Charge transfer with three strictly correlated electrons on 11 sites of a simple cubic lattice

A finite lattice model has three electrons, at most one per site. The sites are A (2,0,0), B (1,1,0), C (2,1,0), D (1,2,0), E (1,3,0), F (0,1,1), G (1,1,1), H (1,2,1), J (0,3,1), K (1,3,1), L (0,1,2). The Coulomb pair energy 60/r is rounded to w = 60, 42, 35, 30, 27, 24, 21, 20, 19, 18, 16 at squared distances r² = 1, 2, 3, 4, 5, 6, 8, 9, 10, 11, 14. For 0 ≤ x ≤ 0.5 the mean occupations are ρ = A 0.5 − x, B 0.3, C 0.5 − x, D 0.3, E 0.2, F x, G 0.3, H 0.1 + x, J 0.2, K 0.3, L 0.3. A plan is a mixture of configurations (lists of occupied sites) with these means, and V(x) is the least mean repulsion of any plan.

The pair energies are
   B  C  D  E  F  G  H  J  K  L
A 42 60 27 19 24 35 24 16 18 20
B    60 60 30 42 60 42 24 27 27
C       42 27 27 42 35 20 24 21
D          60 35 42 60 35 42 24
E             24 27 42 42 60 20
F                60 42 30 27 60
G                   60 27 30 42
H                      42 60 35
J                         60 27
K                            24

Lower bounds. For a potential u on the sites, let c be the least of repulsion minus summed u over the 165 configurations. Averaging over a plan gives V(x) ≥ c + Σ u_i ρ_i(x), a line of slope u_F + u_H − u_A − u_C. Each u below is optimal at the stated x, and a configuration that attains c is in brackets.
1. At x = 0, u = (10, 37, 26, 35, 14, 12, 30, 35, 7, 14, 0) has c = 108 − 82 = 26 (ABH) and Σuρ = 60.5 + 11x, so V ≥ 86.5 + 11x.
2. At x = 0.5, u = (0, 35, 14, 43, 18, 46, 56, 63, 24, 34, 25) has c = 90 − 109 = −19 (AFH) and Σuρ = 79.6 + 95x, so V ≥ 60.6 + 95x.
3. Lines 1 and 2 cross at x ≈ 0.31, where u = (0, 29, 14, 32, 18, 23, 41, 45, 9, 19, 8) has c = 81 − 59 = 22 (AEG) and Σuρ = 55.6 + 54x, so V ≥ 77.6 + 54x.
4. Lines 1 and 3 cross at x ≈ 0.21, where u = (4, 33, 18, 33, 10, 15, 33, 37, 4, 11, 0) has c = 108 − 74 = 34 (ABH) and Σuρ = 50.5 + 30x, so V ≥ 84.5 + 30x.
5. Lines 2 and 3 cross at x ≈ 0.41, where u = (0, 32, 14, 40, 18, 40, 50, 60, 24, 34, 22) has c = 90 − 100 = −10 (AFH) and Σuρ = 74.8 + 86x, so V ≥ 64.8 + 86x.
6. Lines 1 and 4 cross at x ≈ 0.11, where u = (7, 36, 21, 36, 13, 15, 33, 37, 7, 14, 0) has c = 108 − 80 = 28 (ABH) and Σuρ = 57.4 + 24x, so V ≥ 85.4 + 24x.
7. Lines 3 and 4 cross at x ≈ 0.29, where u = (1, 30, 15, 33, 10, 15, 33, 37, 1, 11, 0) has c = 86 − 49 = 37 (ADF) and Σuρ = 46 + 36x, so V ≥ 83 + 36x.
8. Lines 1 and 6 cross at x ≈ 0.08, where u = (8, 37, 24, 37, 14, 14, 32, 37, 7, 14, 0) has c = 108 − 82 = 26 (ABH) and Σuρ = 59.9 + 19x, so V ≥ 85.9 + 19x.

Upper bounds. At both ends, and wherever the highest line changes, a plan attains it:
x = 0: 0.3 ABK + 0.2 CDL + 0.2 CGJ + 0.1 ADL + 0.1 AEH + 0.1 CEG costs 0.3·87 + 0.2·87 + 0.2·89 + 0.1·71 + 0.1·85 + 0.1·96 = 86.5.
Lines 1 and 8, x = 0.6/8 = 0.075: 0.225 CGK + 0.15 ABH + 0.15 ADJ + 0.15 BEL + 0.1 ADL + 0.075 CFK + 0.05 CDL + 0.05 CGJ + 0.025 AEH + 0.025 CEG costs 0.225·96 + 0.15·108 + 0.15·78 + 0.15·77 + 0.1·71 + 0.075·78 + 0.05·87 + 0.05·89 + 0.025·85 + 0.025·96 = 87.325.
Lines 8 and 6, x = 0.5/5 = 0.1: 0.2 ADL + 0.2 CGK + 0.1 ABH + 0.1 ADJ + 0.1 BEH + 0.1 BEL + 0.1 CFK + 0.1 CGJ costs 0.2·71 + 0.2·96 + 0.1·108 + 0.1·78 + 0.1·114 + 0.1·77 + 0.1·78 + 0.1·89 = 87.8.
Lines 6 and 4, x = 0.9/6 = 0.15: 0.2 ADL + 0.15 BEH + 0.15 CFK + 0.15 CGJ + 0.1 ADG + 0.1 BKL + 0.05 AEH + 0.05 BHJ + 0.05 CGK costs 0.2·71 + 0.15·114 + 0.15·78 + 0.15·89 + 0.1·104 + 0.1·78 + 0.05·85 + 0.05·108 + 0.05·96 = 89.
Lines 4 and 7, x = 1.5/6 = 0.25: 0.25 BKL + 0.2 CFH + 0.2 DGJ + 0.1 AEH + 0.05 ADG + 0.05 ADL + 0.05 AEG + 0.05 BEH + 0.05 CFK costs 0.25·78 + 0.2·104 + 0.2·104 + 0.1·85 + 0.05·104 + 0.05·71 + 0.05·81 + 0.05·114 + 0.05·78 = 92.
Lines 7 and 3, x = 5.4/18 = 0.3: 0.2 BKL + 0.2 CFH + 0.2 DGJ + 0.1 AEH + 0.1 AFH + 0.1 BEL + 0.1 DGK costs 0.2·78 + 0.2·104 + 0.2·104 + 0.1·85 + 0.1·90 + 0.1·77 + 0.1·114 = 93.8.
Lines 3 and 5, x = 12.8/32 = 0.4: 0.2 BKL + 0.2 DGJ + 0.2 EFH + 0.1 AFH + 0.1 BHL + 0.1 CFH + 0.1 DGK costs 0.2·78 + 0.2·104 + 0.2·108 + 0.1·90 + 0.1·104 + 0.1·104 + 0.1·114 = 99.2.
Lines 5 and 2, x = 4.2/9 = 7/15: 7/30 BHL + 0.2 EFH + 2/15 DGJ + 0.1 DGK + 1/15 BFK + 1/15 DFK + 1/15 FHJ + 1/15 GKL + 1/30 AFH + 1/30 CFH costs (7/30)·104 + 0.2·108 + (2/15)·104 + 0.1·114 + (1/15)·96 + (1/15)·104 + (1/15)·114 + (1/15)·96 + (1/30)·90 + (1/30)·104 = 1574/15.
x = 0.5: 0.3 BHL + 0.2 EFH + 0.1 DFK + 0.1 DGJ + 0.1 DGK + 0.1 FGK + 0.1 FHJ costs 0.3·104 + 0.2·108 + 0.1·104 + 0.1·104 + 0.1·114 + 0.1·117 + 0.1·114 = 108.1.
Mixing neighbouring plans attains it in between, so V is exact throughout. Its greatest sag below its end-to-end chord is 5.66, and relative to that the largest gap was 77% with 2 lines, 34% with 3, 8.3% with 4, 4.7% with 5, 4.0% with 6 and 1.4% with 7.

At a kink two potentials are optimal, so their difference stops a combination of counts n from fluctuating:
x | slope | in every optimal plan
0.075 | 11 → 19 | n(DFGH) − n(AC) = 0
0.1 | 19 → 24 | 2n(FG) + n(HJKL) − 2n(C) = 1, and also n(HJKL) = 1
0.15 | 24 → 30 | n(FGHL) = 1
0.25 | 30 → 36 | n(ABCJ) = 1
0.3 | 36 → 54 | n(ABCD) = 1
0.4 | 54 → 86 | 17n(F) + 15n(HJK) + 14n(L) + 9n(G) + 8n(D) + 3n(B) = 32, and also n(BDF) = 1
7/15 | 86 → 95 | 2n(FG) + n(BDHL) = 3
For any bias b between 54 and 86, V(x) − bx is least at x = 0.4.